29 free fermions in a polyomino of 16 squares

· · · A · · ·
· · · B C D ·
· · · E F G H
· · · I J K L
M N O P · · ·

A to P are unit squares. Spinless fermions fill the lowest 29 levels λₙ of the continuum −∇² in their union, which has hard walls. Bound each level and the total energy. Which level is sin πx sin πy?

Bounds are rounded outwards (lower ones down, upper ones up). Gaps and percentages come from the printed bounds.

With area 16, the Li–Yau bound on the sum is 2π×29²/16 ≥ 330.2. Cutting the region into rectangles, and freeing each side that isn't entirely wall, lowers every level. A rectangle's levels are π² times the sum of (half-waves/length)² along x and y:

piece | size | hard on | levels/π²
ABEI | 1×4 | left, top | (1/2)² + (1/8)² = 17/64; (1/2)² + (3/8)² = 25/64; (1/2)² + (5/8)² = 41/64; (1/2)² + (7/8)² = 65/64; (1/2)² + (9/8)² = 97/64; (1/2)² + (11/8)² = 137/64; (3/2)² + (1/8)² = 145/64; (3/2)² + (3/8)² = 153/64; too high: (3/2)² + (5/8)² = 169/64
CDFGJK | 2×3 | bottom, top | 0 + (1/3)² = 1/9; (1/2)² + (1/3)² = 13/36; 0 + (2/3)² = 4/9; (1/2)² + (2/3)² = 25/36; 0 + 1 = 1; 1 + (1/3)² = 10/9; (1/2)² + 1 = 5/4; 1 + (2/3)² = 13/9; 0 + (4/3)² = 16/9; 1 + 1 = 2; (1/2)² + (4/3)² = 73/36; (3/2)² + (1/3)² = 85/36; too high: (3/2)² + (2/3)² = 97/36
HL | 1×2 | right, bottom, top | (1/2)² + (1/2)² = 1/2; (1/2)² + 1 = 5/4; (1/2)² + (3/2)² = 5/2; (3/2)² + (1/2)² = 5/2; too high: (3/2)² + 1 = 13/4
MNO | 3×1 | left, bottom, top | (1/6)² + 1 = 37/36; (1/2)² + 1 = 5/4; (5/6)² + 1 = 61/36; (7/6)² + 1 = 85/36; too high: (3/2)² + 1 = 13/4
P | 1×1 | right, bottom | (1/2)² + (1/2)² = 1/2; (1/2)² + (3/2)² = 5/2; (3/2)² + (1/2)² = 5/2; too high: (3/2)² + (3/2)² = 9/2

Hard partitions raise every level:

piece | size | levels/π²
A | 1×1 | 1 + 1 = 2; too high: 1 + 2² = 5
BCDEFGIJK | 3×3 | (1/3)² + (1/3)² = 2/9; (1/3)² + (2/3)² = 5/9; (2/3)² + (1/3)² = 5/9; (2/3)² + (2/3)² = 8/9; (1/3)² + 1 = 10/9; 1 + (1/3)² = 10/9; (2/3)² + 1 = 13/9; 1 + (2/3)² = 13/9; (1/3)² + (4/3)² = 17/9; (4/3)² + (1/3)² = 17/9; 1 + 1 = 2; (2/3)² + (4/3)² = 20/9; (4/3)² + (2/3)² = 20/9; 1 + (4/3)² = 25/9; (4/3)² + 1 = 25/9; (1/3)² + (5/3)² = 26/9; (5/3)² + (1/3)² = 26/9; (2/3)² + (5/3)² = 29/9; (5/3)² + (2/3)² = 29/9; too high: (4/3)² + (4/3)² = 32/9
HL | 1×2 | 1 + (1/2)² = 5/4; 1 + 1 = 2; 1 + (3/2)² = 13/4; too high: 2² + (1/2)² = 17/4
MNOP | 4×1 | (1/4)² + 1 = 17/16; (1/2)² + 1 = 5/4; (3/4)² + 1 = 25/16; 1 + 1 = 2; (5/4)² + 1 = 41/16; (3/2)² + 1 = 13/4; too high: (1/4)² + 2² = 65/16

Crouzeix–Raviart levels μₙ on triangles of diameter at most h give 1/λₙ ≤ 1/μₙ + (0.1893h)² (Liu). This proves λ₃₂ ≥ 32.8, which lets the Lehmann–Goerisch method turn 31 piecewise polynomial Ritz functions into lower bounds. Level by level, there are four lower bounds and two upper ones:

n | ≥ cut | ≥ enclosing 7×5 box | ≥ Liu | ≥ Lehmann | ≤ Ritz | ≤ partitioned
1 | 1.09 | 0.59 | 1.91 | 1.91800 | 1.91801 | 2.20
2 | 2.62 | 1.20 | 4.01 | 4.02829 | 4.02830 | 5.49
3 | 3.56 | 1.78 | 5.16 | 5.19301 | 5.19303 | 5.49
4 | 3.85 | 2.20 | 6.62 | 6.65238 | 6.65240 | 8.78
5 | 4.38 | 2.38 | 8.00 | 8.06108 | 8.06111 | 10.49
6 | 4.93 | 3.39 | 9.22 | 9.30170 | 9.30173 | 10.97
7 | 4.93 | 3.61 | 10.33 | 10.40398 | 10.40401 | 10.97
8 | 6.32 | 3.75 | 10.51 | 10.57748 | 10.57750 | 12.34
9 | 6.85 | 4.35 | 11.28 | 11.35430 | 11.35432 | 12.34
10 | 9.86 | 4.80 | 11.84 | 11.91070 | 11.91072 | 14.26
11 | 10.02 | 5.36 | 13.28 | 13.36120 | 13.36122 | 14.26
12 | 10.14 | 5.43 | 13.64 | 13.73025 | 13.73027 | 15.43
13 | 10.96 | 6.51 | 14.55 | 14.63887 | 14.63889 | 18.65
14 | 12.33 | 6.61 | 15.87 | 15.97270 | 15.97272 | 18.65
15 | 12.33 | 6.77 | 17.08 | 17.21958 | 17.21961 | 19.74
16 | 12.33 | 7.12 | 17.65 | 17.79871 | 17.79874 | 19.74
17 | 14.25 | 7.64 | 18.70 | 18.85420 | 18.85423 | 19.74
18 | 14.95 | 8.12 | 19.60 | 19.73920 | 19.73921 | 19.74
19 | 16.72 | 8.58 | 20.32 | 20.52956 | 20.52965 | 21.94
20 | 17.54 | 8.83 | 20.67 | 20.84186 | 20.84189 | 21.94
21 | 19.73 | 9.53 | 23.41 | 23.65304 | 23.65320 | 25.30
22 | 20.01 | 10.07 | 24.07 | 24.33474 | 24.33488 | 27.42
23 | 21.12 | 10.26 | 24.27 | 24.51018 | 24.51043 | 27.42
24 | 22.36 | 10.67 | 25.26 | 25.51219 | 25.51251 | 28.52
25 | 23.30 | 10.80 | 26.36 | 26.70796 | 26.70838 | 28.52
26 | 23.30 | 11.35 | 26.92 | 27.22934 | 27.22986 | 31.81
27 | 23.59 | 11.44 | 29.14 | 29.52095 | 29.52219 | 31.81
28 | 24.67 | 11.68 | 29.20 | 29.58655 | 29.58748 | 32.08
29 | 24.67 | 13.09 | 30.70 | 31.08969 | 31.09307 | 32.08

Below, bracketing sums the cut and partitioned columns, and the finer Liu row and the last row sum theirs. The other rows are separate runs. Rows with a polynomial degree use Lehmann–Goerisch and Ritz, on meshes that are plain or graded towards the re-entrant corners. Liu's totals are compared with the last upper bound.

method | size | total ≥ | total ≤ | gap/upper | time
bracketing | 5 and 4 pieces | 382 | 549 | 30% | –
Liu, h = 0.35 | 720 edges | 433.3 | – | 12% | 0.1 s
Liu, h = 0.088 | 12096 edges | 489.5 | – | 0.96% | 3.0 s
degree 2 | 209 functions | no bound, as Ritz value 31 is 34.60 | 516.1 | – | 20 ms
degree 3 | 505 functions | 480 | 496 | 3.2% | 90 ms
degree 3, graded | 913 functions | 487.1 | 495.1 | 1.6% | 0.1 s
degree 5, graded | 3801 functions | 494.2316 | 494.2396 | 0.0016% | 0.5 s

The function sin πx sin πy vanishes on every grid line, so 2π² = 19.739… is an exact level. Only the enclosure of λ₁₈ contains it, so it is that level, and simple. It has 16 nodal domains, where Courant's theorem allows 18.